Quantum bond vibrations in a C₂₀H₁₈⁺ skeleton with one six-membered ring and one eight-membered ring

In a Su–Schrieffer–Heeger model without Coulomb terms, 19 π electrons in all, each of spin ½, move on 20 carbon atoms, bonded along 1–2–3–4–5–6–7–8–9–10–11–12–13–14–15–8, 5–20, 12–19–18–17–16–13. The one-electron matrix h has −t on each of the 21 bonds, and each t is the coordinate of its own untruncated oscillator, with the potential (t − 1)²/κ and the quantum ω. In units of an unstrained bond's hopping, κ = 0.4 and ω = 0.05. Enclose the ground energy E, counted from the free oscillators' zero-point energy.

Bounds are rounded outwards (lower ones down, upper ones up), and both terms of a bond's energy are rounded so as to lower it. The tables' gaps come from the printed numbers.

At t = 1, det(x + h) = x²⁰ − 21x¹⁸ + 184x¹⁶ − 877x¹⁴ + 2485x¹² − 4293x¹⁰ + 4452x⁸ − 2615x⁶ + 767x⁴ − 83x² + 1. The occupied Hückel levels are −2.306, −2.071, −1.861, −1.538, −1.465, −1.301, −0.958, −0.769, −0.444, −0.117, the last singly, which before rounding give −25.548. A Lewis structure that doubles 1–2, 3–4, 5–20, 6–7, 8–9, 10–11, 12–19, 13–16, 14–15, at t = 1.4, gives E ≤ −9·2.4 = −21.6.

At any geometry the electrons' energy is at least −tr|X| − μ, with X = h − μ, and tr|X| ≤ tr(A + XA⁻¹X)/2 for every matrix A > 0. That is quadratic in the t's, so H lies above a set of softened harmonic oscillators. For μ = 0 and a diagonal A, each atom adds −A/2. A bond gains −ct², with c the mean of 1/A on its two atoms, and its ground energy is −c/(1 − κc) + (ω/2)(√(1 − κc) − 1).
A = 1.9, as in McClelland's bound, gives E ≥ −20·0.95 − 21(0.6667 + 0.0028) = −33.0595. Better, take A = 1.3 on the two atoms with one bond, 1.8 on the 14 atoms with two bonds and 2.2 on the four atoms with three bonds:
one bond of type 1–2: c = 155/234, 1 − κc = 86/117, energy −0.9012 − 0.0036
one bond of type 1–3: c = 175/286, 1 − κc = 108/143, energy −0.8102 − 0.0033
nine bonds of type 2–2: c = 5/9, 1 − κc = 7/9, energy −0.7143 − 0.003
nine bonds of type 2–3: c = 50/99, 1 − κc = 79/99, energy −0.633 − 0.0027
one bond of type 3–3: c = 5/11, 1 − κc = 9/11, energy −0.5556 − 0.0024
So E ≥ −(2·1.3 + 14·1.8 + 4·2.2)/2 − 1·0.9048 − 1·0.8135 − 9·0.7173 − 9·0.6357 − 1·0.558 = −32.7533.

From above, relaxing the bonds to t = 1 + κp, with p the bond order, moves the levels to −2.83, −2.55, −2.30, −1.92, −1.85, −1.61, −1.21, −1.02, −0.66, −0.20, at an elastic cost of 3.297. From the unrounded levels, that determinant gives E ≤ −28.820, and mixing in states with one phonon and one electron–hole pair gives E ≤ −28.843 (50 ms). The tables give upper minus lower bound relative to the upper bound's gain over Hückel, here 3.295. The choice A = |X|, with μ at the Fermi level, makes the inequality exact at one geometry, but here μ lies on the half-filled level, so |X| is singular. The first two rows are worked above, and the last bound is a separate certificate with a full matrix A.
A | E ≥ | gap
a number | −33.0595 | 128%
by number of bonds | −32.7533 | 119%
optimized (30 ms) | −29.030 | 5.7%

The optimized A leaves frequencies of 0.33 to 0.90 times ω. Against the determinant it loses 0.210, 34% of that in the potential's minimum and 66% in zero-point energy, while the phonon admixture gains 0.023. Uncertified:
bonds | relaxed t | mean t in the lower bound
1–2 | 1.36 | 1.36
2–3, 5–6, 13–14 | 1.17 | 1.17
3–4 | 1.34 | 1.33
4–5 | 1.16 | 1.16
5–20 | 1.32 | 1.32
6–7, 14–15 | 1.31 | 1.31
7–8 | 1.20 | 1.20
8–9, 12–19 | 1.24 | 1.24
8–15, 11–12 | 1.18 | 1.18
9–10 | 1.23 | 1.23
10–11 | 1.28 | 1.28
12–13 | 1.21 | 1.20
13–16 | 1.25 | 1.25
16–17 | 1.26 | 1.27
17–18 | 1.26 | 1.25
18–19 | 1.27 | 1.27

one change | range of relaxed t | E ≥, optimized A | E ≤ | gap
ω = 0.03 | as above | −28.973 | −28.834 | 4.2%
ω = 0.3 | as above | −29.598 | −28.942 | 19%
ω = 0.5 | as above | −29.990 | −29.006 | 28%
ω = 1 | as above | −30.880 | −29.130 | 49%
κ = 0.1 | 1.04 to 1.09 | −26.440 | −26.368 | 8.8%
κ = 0.2 | 1.08 to 1.18 | −27.305 | −27.190 | 7.0%
κ = 0.3 | 1.12 to 1.27 | −28.168 | −28.016 | 6.2%
κ = 1.2 | 1.37 to 2.13 | −36.039 | −35.550 | 4.9%
κ = 1.5 | 1.43 to 2.43 | −38.726 | −38.099 | 5.0%